Twelve spin-polarized electrons on Haldane's sphere at 2l = 15 with V₁ and V₃ repulsion

N = 12 spin-polarized electrons share the 16 orbitals of one Landau level on a sphere, a finite shell with l = 15/2. That is the value 2l = (5/4) N of the conjugate Laughlin ν = 4/5 state. With n_m the number of pairs of angular momentum 2l − m (m odd), and Haldane's pseudopotentials V_m as coefficients,
H = n₁ + 0.1 n₃.
Bound the ground-state energy E.

After allowing for any numerical error, bounds are rounded outwards (lower ones down, upper ones up), and the certificate's constant down. Gaps come from the printed numbers.

The 8 numbers n_m ≥ 0 sum to 66. Spread evenly over the pair states they give 17.32500, the mean energy of all 1,820 states. The occupations 0111111001111110 of the L_z orbitals give E ≤ 16.13532. An unrestricted determinant (90 ms) gives E ≤ 15.89684. The best vector in 86 occupation states (30 ms) gives E ≤ 15.75001. Gaps to the best upper bound are given as shares of the 1.57499 gained below that mean.

Minimizing ⟨H⟩ over mean n_m, under conditions that every state obeys, bounds E from below. The rank-k density multipole has the square G_k = 12 + 2 Σ R_k(m) n_m ≥ 0, where the 6j symbol in R_k(m) = 16(−1)^m{15/2 15/2 15−m; 15/2 15/2 k} makes it a polynomial in x = (15 − m)(16 − m)/127.5 − 1: R₁ = x, R₂ = (255 x² + 2 x − 85)/168. The four holes form h_m = n_m − (1/2) w_m ≥ 0 pairs in a channel of w_m states, so n₁ ≥ 29/2, n₃ ≥ 25/2, n₅ ≥ 21/2 and so on.
With G₁ alone, the minimum 0.84782 has n₃ = 195/23 and n₅ ≈ 57.52, where R₁ ≈ 0.224, −0.137 and G₁ = 0. Dually, with rounded multipliers, every V_m ≥ 0.0380 + 0.2772 R₁, and Σ R_k n_m ≥ −6, so E ≥ 66·0.0380 − 6·0.2772 ≥ 0.84480.
With G₁ and G₂ alone, the minimum 4.60535 has n₃ ≈ 46.05, n₅ ≈ 4.23 and n₁₅ ≈ 15.71, where R₂ ≈ −0.427, −0.479, 1.000 and G₁ = G₂ = 0. Dually, again with rounded multipliers, every V_m ≥ 0.1065 + 0.2559 R₁ + 0.1492 R₂, so E ≥ 66·0.1065 − 6·0.4051 ≥ 4.59840.
With G₁, …, G₃ alone, the minimum 12.24148 has n₁ = 530/57, n₃ ≈ 29.43, n₉ ≈ 25.48 and n₁₁ ≈ 1.79, where R₃ ≈ −0.282, −0.334, 0.268, −0.221 and G₁ = G₂ = G₃ = 0.
With G₁, …, G₄ alone, the minimum 12.93240 has n₁ ≈ 10.32, n₃ ≈ 26.13, n₇ ≈ 10.13, n₉ ≈ 16.12 and n₁₅ ≈ 3.30, where R₄ ≈ −0.470, 0.162, −0.156, −0.441, 1.000 and G₁ = G₂ = G₃ = G₄ = 0.
Each row gives the bound, and the multipole that its minimum violates most, both from unrounded n_m.
conditions | E ≥ | gap | worst multipole | time
G_k, k ≤ 1 | 0.84782 | 946% | G₂ = −50 | <1 ms
G_k, k ≤ 2 | 4.60535 | 708% | G₃ = −49 | <1 ms
G_k, k ≤ 3 | 12.24148 | 223% | G₇ = −19 | <1 ms
G_k, k ≤ 4 | 12.93240 | 179% | G₇ = −19 | <1 ms
G_k, k ≤ 5 | 12.93240 | 179% | G₇ = −19 | 1 ms
G_k, k ≤ 6 | 12.93240 | 179% | G₇ = −19 | 1 ms
G_k, k ≤ 8 | 13.15476 | 165% | G₉ = −4.6 | 2 ms
G_k, k ≤ 10 | 13.62947 | 135% | all ≥ 0 | 2 ms
all G_k, holes | 15.75000 | 0.00063% | all ≥ 0 | 4 ms

A rounded certificate for the full linear program subtracts
h₁ + 0.1 h₃
from H, leaving the constant 15.7500000 and pair energies ≥ 0.0000000. So E ≥ 0 + 15.7500000 ≥ 15.75000.

In all, 15.75000 ≤ E ≤ 15.75001.

The mean n_m at each optimum, and the structure factor from all the unrounded n_m (uncertified):
m | x | spread evenly | linear program | best trial
1 | 0.65 | 15.95 | 14.50 | 14.50
3 | 0.22 | 13.75 | 12.50 | 12.50
5 | −0.14 | 11.55 | 12.55 | 13.85
7 | −0.44 | 9.35 | 12.45 | 10.04
9 | −0.67 | 7.15 | 6.50 | 7.09
11 | −0.84 | 4.95 | 4.50 | 4.77
13 | −0.95 | 2.75 | 2.50 | 2.66
15 | −1.00 | 0.55 | 0.50 | 0.60
G_k/12 for k = 1, …, 12, linear program: 0, 0.02, 0.70, 0.35, 0.09, 0.44, 0.42, 0.22, 0.38, 0.42, 0.16, 0.04.
Best trial: 0.00, 0.09, 0.54, 0.47, 0.17, 0.26, 0.40, 0.45, 0.32, 0.22, 0.14, 0.18.

With the same H and other fluxes:
2l | E ≥ | E ≤
13 | 19.35714 | 19.35715
14 | 17.57999 | 17.58001
15 | 15.75000 | 15.75001
16 | 13.87765 | 14.07007
The cusp E(14) + E(16) − 2E(15) lies between −0.04238 and 0.15008, which leaves its sign open.